Band gap of a local-pseudopotential model of virtual-crystal Al0.2Ga0.8Sb in the zincblende structure

The lattice is face-centred cubic (F4̄3m), with a = 6.12 Å. In conventional axes, a primitive cell has Al0.2Ga0.8 at (0, 0, 0), and Sb at (1/4, 1/4, 1/4). Reciprocal vectors G = (h, j, l) have integer entries that are all even or all odd, and a position τ has phase G·τ = 2π(hτ₁ + jτ₂ + lτ₃).

In eV, an electron has H = 4.02 |k + G|² + V, where |G|² = h² + j² + l², with no spin–orbit coupling and no cutoff on G. V(G) is the mean of w exp(−iG·τ) over the two atoms' positions τ. The model's form factors w vanish except at these G and their images under symmetry:

G | G² | w of Al0.2Ga0.8 | w of Sb
(1, 1, 1) | 3 | −2.15 | −3.78
(2, 0, 0) | 4 | −1.52 | −2.82
(2, 2, 0) | 8 | 0.38 | −0.26
(3, 1, 1) | 11 | 0.87 | 0.54

The lowest four bands Eₙ(k) are filled. Bound the gap Δ = min E₅(k) − max E₄(k) over the whole zone.

Bounds on V, |k| and the bands are rounded outwards (lower ones down, upper ones up), and scaled squared distances up. Unless stated otherwise, percentages and bounds on Δ come from the printed numbers.

Each species' structure factor gives the Fourier coefficients:

G | count | Σ exp(−iG·τ), Al0.2Ga0.8 | Σ exp(−iG·τ), Sb | V(G)
(1, 1, 1) | 8 | 1 | i | −1.075 − 1.89i
(2, 0, 0) | 6 | 1 | −1 | 0.65
(2, 2, 0) | 12 | 1 | 1 | 0.06
(3, 1, 1) | 24 | 1 | −i | 0.435 − 0.27i

With their counts, the sizes add up to about 34.3, and subdividing the cell proves V ≥ −15.7. Symmetry and time reversal leave 1/48 of the zone, a polyhedron with corners Γ = (0, 0, 0), L = (1/2, 1/2, 1/2), X = (1, 0, 0), U = (1, 1/4, 1/4), K = (3/4, 3/4, 0) and W = (1, 1/2, 0). There |k| ≤ 1.119, so beyond a cutoff H ≥ d(G) = 4.02(|G| − 1.119)² − 15.7. Once every d exceeds 13, the Ritz matrix minus Σ V|G⟩⟨G|V/(d − 13) over omitted waves (Schur) is a lower matrix, whose levels below 13 eV are lower bounds. Where a coarse search puts the edges, the two matrices give:

waves | next G² | least d | E₄ at Γ | E₅ at Γ
27 | 11 | 4 | ≤ 7.41, no lower bound | ≤ 8.32, no lower bound
59 | 16 | 18 | [6.77, 7.02] | [7.72, 7.99]
137 | 27 | 51 | [6.961, 6.974] | [7.9336, 7.9431]
283 | 43 | 103 | [6.968788, 6.968858] | [7.939271, 7.939325]

With 283 waves, the main points of the zone have these levels.

k | levels for V = 0 | lower bands, roughly | E₄ | E₅
Γ | 0, 12.06 (×8) | −3.5, 7.0, 7.0 | [6.96, 6.97] | [7.93, 7.94]
L | 3.02 (×2), 11.06 (×6) | −2.5, 2.1, 6.3 | [6.25, 6.26] | [8.63, 8.64]
X | 4.02 (×2), 8.04 (×4) | −2.0, 1.9, 5.2 | [5.21, 5.22] | [8.98, 8.99]
W | 5.03 (×4), 13.07 (×4) | −2.0, 2.1, 4.6 | [4.78, 4.79] | [11.57, 11.58]
U | 4.52 (×3), 8.54 (×2) | −2.0, 2.1, 4.4 | [5.50, 5.51] | [9.49, 9.50]

In between, H(k) − 4.02|k|² is affine in k. So on a tetrahedron, the top Ritz value in the centre's four valence states is convex, and its corner values bound E₄ from above. For E₅, add to the lower matrix a large multiple of the projector on the centre's four lowest states. That has rank four, so the least eigenvalue μ is still at most E₅. For any point c, μ − 4.02|k − c|² is concave in k, so its least value at the corners bounds the whole cell. With rounded entries, twelve tetrahedra give E₅ ≥ 7.55:

corners (worst 6 cells) | μ there | c | 4.02 × squared distance to c | least difference
Γ, (1/2, 0, 0), (1/2, 1/8, 1/8), (1/2, 1/4, 0) | 7.55, 9.49, 9.81, 10.19 | Γ | 0, 1.01, 1.14, 1.26 | 7.55
Γ, (1/4, 1/4, 1/4), (1/2, 1/8, 1/8), (1/2, 1/4, 0) | 7.57, 8.63, 9.82, 10.23 | Γ | 0, 0.76, 1.14, 1.26 | 7.57
Γ, (1/4, 1/4, 1/4), (3/8, 3/8, 0), (1/2, 1/4, 0) | 7.57, 8.68, 10.06, 10.40 | Γ | 0, 0.76, 1.14, 1.26 | 7.57
(1/2, 1/4, 0), L, U, W | 10.28, 7.83, 9.08, 11.13 | (0.54, 0.48, 0.48) | 1.15, 0.01, 1.28, 1.78 | 7.80
(1/2, 1/4, 0), L, K, W | 10.25, 7.84, 9.14, 11.12 | (0.52, 0.52, 0.47) | 1.19, 0.01, 1.32, 1.82 | 7.82
(1/2, 1/8, 1/8), L, U, (1/2, 1/4, 0) | 9.81, 7.94, 9.16, 10.17 | (0.55, 0.48, 0.48) | 1.03, 0.02, 1.24, 1.15 | 7.92

Conversely, E₄ ≥ 6.968788 at Γ and E₅ ≤ 7.939325 there too, so Δ ≤ 0.970537. The slack is the distance to that, as a share of its size. Now bisect the worst cell repeatedly, each half keeping its parent's bound if that is better. Here the corner values and distances aren't rounded.

tetrahedra | max E₄ ≤ | min E₅ ≥ | Δ ≥ | slack | time
3 + 3 | 10.16 | 6.92 | −3.24 | 434% | 0.3 s
12 + 12 | 8.10 | 7.55 | −0.55 | 157% | 1.8 s
50 + 50 | 7.13 | 7.90 | 0.77 | 21% | 8.0 s
200 + 200 | 6.9736 | 7.9392 | 0.9656 | 0.51% | 36 s
600 + 200 | 6.96890 | 7.93927 | 0.97037 | 0.017% | 47 s

So 0.97037 ≤ Δ ≤ 0.970537 eV in this model. Before rounding, the cutoff's uncertainty in the two levels behind the upper bound makes up 74% of this interval. Discarding the cells whose bounds rule them out puts the maximum within 0.23 of Γ and the minimum within 0.0022 of Γ, up to symmetry. The direct gap at Γ is at most 7.939325 − 6.968788 = 0.970537, and so within 0.000167 of Δ.

Measured from E₄ at Γ, band 5 at three of these points depends on the form factors as follows.

w set to 0 at | Γ | L | X
no shell | [0.96, 0.98] | [1.66, 1.68] | [2.01, 2.03]
G² = 3 | [0.00, 0.01] | [−0.84, −0.83] | [−3.38, −3.37]
G² = 4 | [0.78, 0.79] | [0.97, 0.98] | [1.15, 1.16]
G² = 8 | [0.78, 0.79] | [1.57, 1.58] | [2.00, 2.01]
G² = 11 | [0.00, 0.01] | [0.04, 0.05] | [0.98, 0.99]